H₄³⁺ as a T: a lower bound from the local energy, built term by term

An electron moves around these fixed nuclei, with positions (x, y, z) in bohr:
  1: charge 1 at (−0.7, 0, 0)
  2: charge 1 at (2.1, 0, 0)
  3: charge 1 at (−0.7, 2.8, 0)
  4: charge 1 at (−0.7, −2.8, 0)
E is the ground-state energy. In atomic units, without the constant repulsion between the nuclei, H = −∇²/2 + V, where V is the sum over the nuclei of −(charge)/(distance from the nucleus). Write Δ for ∇².
A variational calculation with many Gaussians gives E ≈ −1.6184 (computed). The task is to prove a lower bound without a basis set.

Terms that are alike share a coefficient, and are written as sums:
  Σ is over all the nuclei
  Σ_A is over nucleus 1
  Σ_B is over nucleus 2
  Σ_C is over nuclei 3 and 4
  Σ_K is over the pair (1, 2), 2.8 apart
  Σ_M is over the pairs (2, 3) and (2, 4), 4.0 apart
  Σ_T is over the triples (1, 2, 3) and (1, 2, 4)
Inside a sum, a, b and d are the electron's distances from the first, second and third nucleus. So |∇a| = 1 and Δa = 2/a, and c = ∇a·∇b is the cosine of the angle between the directions to the two nuclei. Also r² = x² + y² + z².

The local energy of φ = exp(−S) is
  W = Hφ/φ = V + ΔS/2 − |∇S|²/2.
For any state ψ, integration by parts gives ⟨ψ|H − W|ψ⟩ = ∫|∇ψ − ψ∇φ/φ|²/2 ≥ 0, so E ≥ inf W (Barta's inequality). Here S must be finite inside the region. It may have cusps, but no kink across a surface, which would add a delta function to W. W is concave in the coefficients of S, so optimizing them is a convex problem with one constraint for each configuration, and only a few constraints are active. Adding a multiple of f to S changes W at the rate Δf/2 − ∇S·∇f. It can raise the best bound by at most its coefficient times the sum of these rates, weighted by the active constraints' Lagrange multipliers. Limits are for ε → 0⁺. Where W diverges, the constraint is that its leading coefficient is not negative, and the rates are those of that coefficient. The rates use the printed coefficients. Multipliers and optimized values are only computed. The multipliers add up to 1, apart from those where W diverges, and negligible ones are left out. “Proved” means that W ≥ the bound was verified for all configurations by interval arithmetic on boxes, with 1/r as a coordinate far away, and with each pole bounded through its coefficient. Proved bounds are rounded down, and the gaps and their percentages come from the bounds and E as printed.

Start with S = α Σ_A(a) + β Σ_B(a) + γ Σ_C(a), a product of orbitals on all the nuclei. W's poles at the nuclei must not be negative, so α ≥ 1, β ≥ 1 and γ ≥ 1. But far away all the ∇a are parallel, so |∇S|² tends to at least 16, and the best bound is only −8. S needs each cusp only near its own nucleus.

Each new term comes from a scan of simple ones, with additive constants sized from the variational calculation. Every candidate in turn is added, with all the coefficients roughly optimized, and one is picked by how close its bound comes to the computed E, with a penalty for a long formula. The other candidates shown are sampled afterwards, favouring those that gain, but leaving out any that beat it or nearly tie. Pairs of the candidates shown are tried too, though some may be skipped. A pair is kept only if it looks clearly better than those tried that include the term picked and have no tiny coefficient. The search also tries dropping a term that it added earlier. These tries are reported only when they are adopted.

Round 1. About 240 candidates are tried for a term δf, including these:
  f = Σ_M(ab/(1 + a + b)), Δf = Σ_M(2a/(b(1 + a + b)) + 2b/(a(1 + a + b)) + 2c/(1 + a + b) − 2a(2 + c)/(1 + a + b)² − 2b(2 + c)/(1 + a + b)² + 4ab(1 + c)/(1 + a + b)³).
  f = ln(Σ_A(exp(−2a)) + 1.5 Σ_B(exp(−2a)) + Σ_C(exp(−2a))).
  f = ln(2 Σ_A(exp(−0.8a)) + Σ_B(exp(−0.8a)) + Σ_C(exp(−0.8a))).
  f = Σ_M(ln(5 + (a − b)²)), Δf = Σ_M(4(a − b)/(a(5 + (a − b)²)) − 4(a − b)/(b(5 + (a − b)²)) + 4(1 − c)/(5 + (a − b)²) + 8(a − b)²(c − 1)/(5 + (a − b)²)²).
With all the coefficients optimized again:
  f | best δ | bound
  Σ_M(ab/(1 + a + b)) | 2.3 | −2.14
  ln(Σ_A(exp(−2a)) + 1.5 Σ_B(exp(−2a)) + Σ_C(exp(−2a))) | −0.39 | −1.89
  ln(2 Σ_A(exp(−0.8a)) + Σ_B(exp(−0.8a)) + Σ_C(exp(−0.8a))) | −1.5 | −1.67
  Σ_M(ln(5 + (a − b)²)) | −1.3 | −2.56
Keep ln(2 Σ_A(exp(−0.8a)) + Σ_B(exp(−0.8a)) + Σ_C(exp(−0.8a))), so that S = α Σ_A(a) + β Σ_B(a) + γ Σ_C(a) + δ ln(2 Σ_A(exp(−0.8a)) + Σ_B(exp(−0.8a)) + Σ_C(exp(−0.8a))).
With δ = −1.48, γ = 0.08, β = 0.09 and α = 0.016, E ≥ −1.672 is proved, which leaves a gap of 0.054 to the computed E.
At the optimum, the active constraints are:
  (1) (0.3, 0.5, 0.8), 1.4 from nucleus 1: multiplier 0.54
  (2) (−1.43, 0, 0), 0.73 from nucleus 1: multiplier 0.43
  (3) (2.27, 0, 0), 0.17 from nucleus 2: multiplier 0.03

Round 2. About 230 candidates are tried for a term ηf, including these:
  f = Σ_A(1/(0.5 + a²)), Δf = Σ_A(8a²/(0.5 + a²)³ − 6/(0.5 + a²)²).
  f = ln(Σ_A(exp(−a)) + Σ_B(exp(−a)) + 2 Σ_C(exp(−a))).
  f = x²/(5 + r²), Δf = 2/(5 + r²) − 14x²/(5 + r²)² + 8r²x²/(5 + r²)³.
  f = Σ_A(ln(5 + a²)), Δf = Σ_A(6/(5 + a²) − 4a²/(5 + a²)²).
  f = Σ_A(a²/(5 + a)), Δf = Σ_A(6/(5 + a) − 6a/(5 + a)² + 2a²/(5 + a)³).
  f = Σ_K(a/(5 + b)), Δf = Σ_K(2/(a(5 + b)) − 2a/(b(5 + b)²) − 2c/(5 + b)² + 2a/(5 + b)³).
One more from the sample is left out, because its weighted sum of rates is unreliable.
With all the coefficients optimized again:
  f | rates at (1), (2), (3) | weighted sum | best η | bound
  Σ_A(1/(0.5 + a²)) | 0.41, 0.77, 0.10 | 0.56 | 0.017 | −1.663
  ln(Σ_A(exp(−a)) + Σ_B(exp(−a)) + 2 Σ_C(exp(−a))) | 0.24, 0.11, −3.8 | 0.063 | 0.31 | −1.648
  x²/(5 + r²) | 0.11, −0.45, −0.45 | −0.15 | −0.031 | −1.667
  Σ_A(ln(5 + a²)) | 0.037, 0.19, −0.47 | 0.088 | 0.17 | −1.659
  Σ_A(a²/(5 + a)) | 0.069, 0.17, −0.59 | 0.093 | 0.25 | −1.654
  Σ_K(a/(5 + b)) | −0.014, 0.016, −0.72 | −0.022 | −0.53 | −1.665
Keep ln(Σ_A(exp(−a)) + Σ_B(exp(−a)) + 2 Σ_C(exp(−a))), so that S = α Σ_A(a) + β Σ_B(a) + γ Σ_C(a) + δ ln(2 Σ_A(exp(−0.8a)) + Σ_B(exp(−0.8a)) + Σ_C(exp(−0.8a))) + η ln(Σ_A(exp(−a)) + Σ_B(exp(−a)) + 2 Σ_C(exp(−a))).
With η = 0.3, δ = −1.93, γ = 0.135, β = 0.093 and α = −0.096, E ≥ −1.649 is proved, which leaves a gap of 0.031.
At the optimum, the active constraints are:
  (1) (0.8, 0, 0.9), 1.6 from nucleus 2: multiplier 0.36
  (2) (−0.3, 1.4, 0.9), 1.7 from nuclei 1 and 3: multiplier 0.35
  (3) (−1.2, 0, 0), 0.50 from nucleus 1: multiplier 0.23
  (4) (2.57, 0, 0), 0.47 from nucleus 2: multiplier 0.06

Round 3. About 220 candidates are tried for a term ζf, including these:
  f = Σ_T(1/(a + b + d)).
  f = ln(Σ(a)), for which, with m for the sum, ∇m = Σ((1)∇a), Δm = Σ(2/a) and Δf = Δm/m − |∇m|²/m².
  f = Σ_M(1/(a + b)), Δf = Σ_M(−2/(a(a + b)²) − 2/(b(a + b)²) + 4(1 + c)/(a + b)³).
One more from the sample is left out, because its weighted sum of rates is unreliable.
With all the coefficients optimized again:
  f | rates at (1), (2), (3), (4) | weighted sum | best ζ | bound
  Σ_T(1/(a + b + d)) | 0.0020, 0.018, 0.036, 0.070 | 0.020 | 0.42 | −1.6412
  ln(Σ(a)) | 0.015, −0.028, −0.0094, −0.21 | −0.019 | −0.35 | −1.6420
  Σ_M(1/(a + b)) | −0.014, 0.0016, 0.060, 0.078 | 0.014 | 0.30 | −1.6444
Keep Σ_T(1/(a + b + d)), so that S = α Σ_A(a) + β Σ_B(a) + γ Σ_C(a) + δ ln(2 Σ_A(exp(−0.8a)) + Σ_B(exp(−0.8a)) + Σ_C(exp(−0.8a))) + η ln(Σ_A(exp(−a)) + Σ_B(exp(−a)) + 2 Σ_C(exp(−a))) + ζ Σ_T(1/(a + b + d)).
With ζ = 0.4, η = 0.27, δ = −1.89, γ = 0.141, β = 0.115 and α = −0.07, E ≥ −1.642 is proved, which leaves a gap of 0.024.
At the optimum, the active constraints are:
  (1) (−0.14, 1.3, 0.74), 1.6 from nucleus 1: multiplier 0.35
  (2) (0.8, 0, 0), 1.3 from nucleus 2: multiplier 0.27
  (3) (−1.5, 0, 0), 0.80 from nucleus 1: multiplier 0.26
  (4) (−1.4, 3.3, 0), 0.86 from nucleus 3: multiplier 0.07
  (5) (2.7, 0, 0), 0.60 from nucleus 2: multiplier 0.05
  (6) (ε − 0.7, 0, 0), on nucleus 1: εW → α − 0.69δ − 0.767η − 0.0638ζ − 1 (to three digits), multiplier 0.1

Round 4. About 210 candidates are tried for a term κf, including these:
  f = ln(Σ_A(exp(−0.8a)) + Σ_B(exp(−0.8a)) + 0.5 Σ_C(exp(−0.8a))).
  f = Σ_A(1/(0.5 + a²)).
  f = y²/(0.5 + r²), Δf = 2/(0.5 + r²) − 14y²/(0.5 + r²)² + 8r²y²/(0.5 + r²)³.
  f = Σ_K((a − b)⁴), Δf = Σ_K(8(a − b)³/a − 8(a − b)³/b + 24(1 − c)(a − b)²).
With all the coefficients optimized again:
  f | rates at (1), (2), (3), (4), (5), (6) | weighted sum | best κ | bound
  ln(Σ_A(exp(−0.8a)) + Σ_B(exp(−0.8a)) + 0.5 Σ_C(exp(−0.8a))) | 0.15, −0.23, 0.11, 0.41, −0.027, −0.66 | −0.020 | −0.040 | −1.6408
  Σ_A(1/(0.5 + a²)) | 0.31, 0.18, 0.93, 0.066, 0.074, 0 | 0.41 | 0.0019 | −1.6407
  y²/(0.5 + r²) | −0.49, 0.88, 0.36, −0.043, 0.13, 0 | 0.16 | no gain (meaning under about 1% of what is left to gain)
  Σ_K((a − b)⁴) | 12, 0.93, −85, 0.85, −120, −88 | −32 | −0.00019 | −1.6375
Keep Σ_K((a − b)⁴), so that S = α Σ_A(a) + β Σ_B(a) + γ Σ_C(a) + δ ln(2 Σ_A(exp(−0.8a)) + Σ_B(exp(−0.8a)) + Σ_C(exp(−0.8a))) + η ln(Σ_A(exp(−a)) + Σ_B(exp(−a)) + 2 Σ_C(exp(−a))) + ζ Σ_T(1/(a + b + d)) + κ Σ_K((a − b)⁴).
With κ = −0.0002, ζ = 0.3, η = 0.25, δ = −1.83, γ = 0.143, β = 0.117 and α = −0.068, E ≥ −1.6382 is proved, which leaves a gap of 0.020.

So far, S = −0.068 Σ_A(a) + 0.117 Σ_B(a) + 0.143 Σ_C(a) − 1.83 ln(2 Σ_A(exp(−0.8a)) + Σ_B(exp(−0.8a)) + Σ_C(exp(−0.8a))) + 0.25 ln(Σ_A(exp(−a)) + Σ_B(exp(−a)) + 2 Σ_C(exp(−a))) + 0.3 Σ_T(1/(a + b + d)) − 0.0002 Σ_K((a − b)⁴)
gives E ≥ −1.6382. The gap is 1.2% of the binding energy, −E.

The search went further. Those steps are left out, as each gained little or was not proved, but they did lead to a better bound. The best one proved is E ≥ −1.6337, which leaves a gap of 0.015, and comes from
  S = −0.0776 Σ_A(a) + 0.123 Σ_B(a) + 0.08 Σ_C(a) − 1.973 ln(2 Σ_A(exp(−0.8a)) + Σ_B(exp(−0.8a)) + Σ_C(exp(−0.8a))) + 0.2 ln(Σ_A(exp(−a)) + Σ_B(exp(−a)) + 2 Σ_C(exp(−a))) + 0.58 Σ_T(1/(a + b + d)) − 0.0002 Σ_K((a − b)⁴) + 0.07 Σ_C(√(2 + a²)) + 0.1 ln(Σ_A(exp(−1.2a)) + 0.5 Σ_B(exp(−1.2a)) + Σ_C(exp(−1.2a))).